Gap of a frustration-free condensate with 2 modes

N bosons with annihilators a, b have the Hamiltonian H/N, where H = B₁†B₁ + B₂†B₂ + B₃†B₃ and
B₁ = a² − 2ab
B₂ = a² − 4b²
B₃ = ab − 2b²
Bound the least nonzero level Δ as N → ∞.

All bounds are rounded outwards (lower ones down, upper ones up). The percentage width comes from the printed bounds.

H is a sum of positive terms hᵢⱼ, one for each pair of particles. On monomials in the creation operators it acts by differentiation, and is an integer matrix. Two particles: H = [[4,−2,−8], [−4,5,−4], [−8,−2,40]] on a²,ab,b². So a pair term has norm at most 41.828.

Upper bounds. A condensate φ on which every B vanishes has zero energy. Move one boson to an eigenvector of the weighted sum of ∇B∇Bᵀ/|φ|². That state is an eigenstate of H/N up to an error of order 1/√N, so each nonzero eigenvalue x is at least Δ. For example, by amplitudes a:b,
2:1 has [[21,−42], [−42,84]]/5, x(x − 21) = 0, so Δ ≤ 21.

Lower bounds. H² sums products of pair terms that coincide (≥ 0), share one particle (T) or are disjoint (R ≥ 0). If T + tR ≥ κH for n particles and some fixed t, averaging over the n-subsets of N particles gives T + tR(n − 3)/(N − 3) ≥ κH(N − 2)/(n − 2). For large N the left side is at most H², so Δ ≥ κ/(n − 2). For n = 3, κ is the least generalized eigenvalue away from the zero mode. On the class of connected states on which H acts:
a³,a²b,ab²,b³: H = [[12,−4,−8,0], [−12,14,−8,−24], [−24,−8,50,−12], [0,−8,−4,120]], T = [[120,−36,−120,192], [−108,330,−168,−2088], [−360,−168,1050,−1404], [192,−696,−468,9624]], 7κ³ − 776κ² + 18417κ − 107640 = 0, κ = 8.942
So Δ ≥ 8.94.
For n = 4, t = 1, κ is the least generalized eigenvalue away from the zero mode. On the class of connected states on which H acts:
a⁴,a³b,a²b²,ab³,b⁴: H = [[24,−6,−8,0,0], [−24,27,−12,−24,0], [−48,−18,64,−18,−48], [0,−24,−12,135,−24], [0,0,−8,−6,240]], T + R = [[576,−156,−288,288,384], [−624,1278,−456,−2640,1152], [−1728,−684,3372,−2412,−12096], [1152,−2640,−1608,14022,−7536], [384,288,−2016,−1884,48096]], κ = 21.87
So Δ ≥ 10.9.

Lower bounds on Δ as n grows. Knabe's version uses only the n-particle gap ε and the pair term's norm, and the other columns are κ/(n − 2):
n | largest matrix | gap ε of H ≥ | Knabe (ε − 41.828)/(n − 2) | t = 0 | t = 1 | t = 100 | seconds
3 | 4 | 18.74 | none | 8.94 | 8.94 | 8.94 | 0.01
4 | 5 | 34.59 | none | 9.12 | 10.9 | 20.60 | 0.01
5 | 6 | 54.27 | 4.14 | 9.26 | 12.6 | 20.83 | 0.01
7 | 8 | 100.9 | 11.8144 | 9.43 | 15.3 | 20.924 | 0.01
10 | 11 | 170.2 | 16.0465 | 9.58 | 17.4 | 20.958 | 0.01
15 | 16 | 277.7 | 18.144 | 9.71 | 18.8 | 20.976 | 0.02
25 | 26 | 488.9 | 19.4 | 9.82 | 19.7 | 20.987 | 0.02

So 20.987 ≤ Δ ≤ 21, a width of 0.062% of the upper bound. A worst state (uncertified) at n = 25, t = 100 has mean composition 78:22%, against 80:20% for the best condensate above.